Frustrating spins 1/2 and 1 on a polyhedron of 12 triangles and 2 quadrilaterals

Sites 1, 5, 6, 9 have spin s = 1/2; sites 2, 3, 4, 7, 8, 10 have spin s = 1. H = Σ J Sᵢ·Sⱼ over 22 bonds:
J = 2 on 2–6, 2–9, 4–6, 4–9, 6–7, 6–10, 7–9, 9–10
J = 1 on 1–9, 2–3, 3–4, 5–6, 7–8, 8–10
J = x on 1–2, 1–7, 3–6, 3–9, 4–5, 5–10, 6–8, 8–9
As x rises from 0, bound the first point x* at which the ground state's total spin changes.

Bounds are rounded outwards (lower ones down, upper ones up), and the intercepts and slopes of the states' lines are rounded up. Percentages come from the printed bounds.

Write H = A + xB. For x ≤ 0, Lieb–Mattis applies to the sublattices {1,2,4,5,7,10} and {3,6,8,9}, of spins 2×1/2 + 4×1 = 5 and 2×1 + 2×1/2 = 3, so S = 2. Let E be the lowest energy with S = 2, and F that of the other 8 sectors. Certified diagonalization (0.2 s) gives, at x = 0:
S | multiplets | energy ≥ | slope ⟨B⟩ ≤
0 | 178 | −15.036 | −0.558
1 | 450 | −15.562 | 1.872
2 | 530 | −15.884 | 3.482
3 | 435 | −14.443 | 3.089
4 | 267 | −12.485 | 2.540
5 | 123 | −9.863 | 1.923
The 3 sectors left out have energy ≥ −6.766.

Split B into solvable pieces, with S(…) summing spins:
  S(3,8)·S(6,9) ≥ −1×(2 + 1) = −3
  S₁·S(2,7) ≥ −(1/2)×(2 + 1) = −1.5; likewise S₅·S(4,10)
So B ≥ −3 − 2×1.5 = −6. By Weyl, F ≥ −15.562 − 6x while E's state at x = 0 gives E ≤ −15.883 + 3.482x, so x* ≥ 0.321/9.482 ≥ 0.0338.

E and F are concave, so they lie above their chords and below their states' lines ⟨A⟩ + x⟨B⟩. The spin holds while one of E's lines is under F's chords, and has changed once one of F's lines is under E's chords. A coarse scan first finds the spin changed at x = 0.5, so start there.
x = 0.5: E ≥ −14.419 with line −15.314 + 1.794x, and F ≥ −15.398 (S = 0) with line −14.979 − 0.834x.
  −15.883 + 3.482x minus F's chord is −0.321 at 0 and 1.256 at 0.5, so x* ≥ 0.5×0.321/1.577 ≥ 0.10.
  −14.979 − 0.834x minus E's chord is 0.905 at 0 and −0.977 at 0.5, so x* ≤ 0.5×0.905/1.882 ≤ 0.25.
x = 0.2: E ≥ −15.212 with line −15.85 + 3.196x, and F ≥ −15.201 (S = 1) with line −15.549 + 1.745x.
  [0, 0.2] is safe: at worst, at 0.2, −15.210 < −15.201.
  −15.85 + 3.196x minus F's chord is −0.0098 at 0.2 and 1.146 at 0.5, so x* ≥ 0.2 + 0.3×0.0098/1.1558 ≥ 0.202.
  −15.549 + 1.745x minus E's chord is 0.012 at 0.2 and −0.2575 at 0.5, so x* ≤ 0.2 + 0.3×0.012/0.2695 ≤ 0.214.
x = 0.22: E ≥ −15.1483 with line −15.8415 + 3.1512x, and F ≥ −15.178 (S = 0) with line −15.0196 − 0.7196x.
  −15.8415 + 3.1512x minus F's chord is −0.01026 at 0.2 and 0.029764 at 0.22, so x* ≥ 0.2 + 0.02×0.01026/0.040024 ≥ 0.2051.
  −15.549 + 1.745x minus E's chord is 0.012 at 0.2 and −0.0168 at 0.22, so x* ≤ 0.2 + 0.02×0.012/0.0288 ≤ 0.2084.
x = 0.207: E ≥ −15.1895 with line −15.8478 + 3.1808x, and F ≥ −15.1881 (S = 1) with line −15.5482 + 1.7403x.
  [0.2, 0.207] is safe: at worst, at 0.207, −15.1893 < −15.1881.
  −15.8478 + 3.1808x minus F's chord is −0.0012744 at 0.207 and 0.029976 at 0.22, so x* ≥ 0.207 + 0.013×0.0012744/0.0312504 ≥ 0.2075.
  −15.5482 + 1.7403x minus E's chord is 0.0015421 at 0.207 and −0.017034 at 0.22, so x* ≤ 0.207 + 0.013×0.0015421/0.0185761 ≤ 0.2081.

So 0.2075 ≤ x* ≤ 0.2081. The width is 0.29% of the lower end, and Weyl's bound reached 16% of that end. To first order in x, S = 1 would cross at (−15.562 + 15.884)/(3.482 − 1.872) ≈ 0.200. Classical spins start to cant near 0.226. Further diagonalization finds a ground state with S = 1 at x = 0.209; S = 0 at x = 0.5, 1 and 1.5; S = 2 at x = 2; S = 3 at x = 3; S = 4 at x = 5 and 10.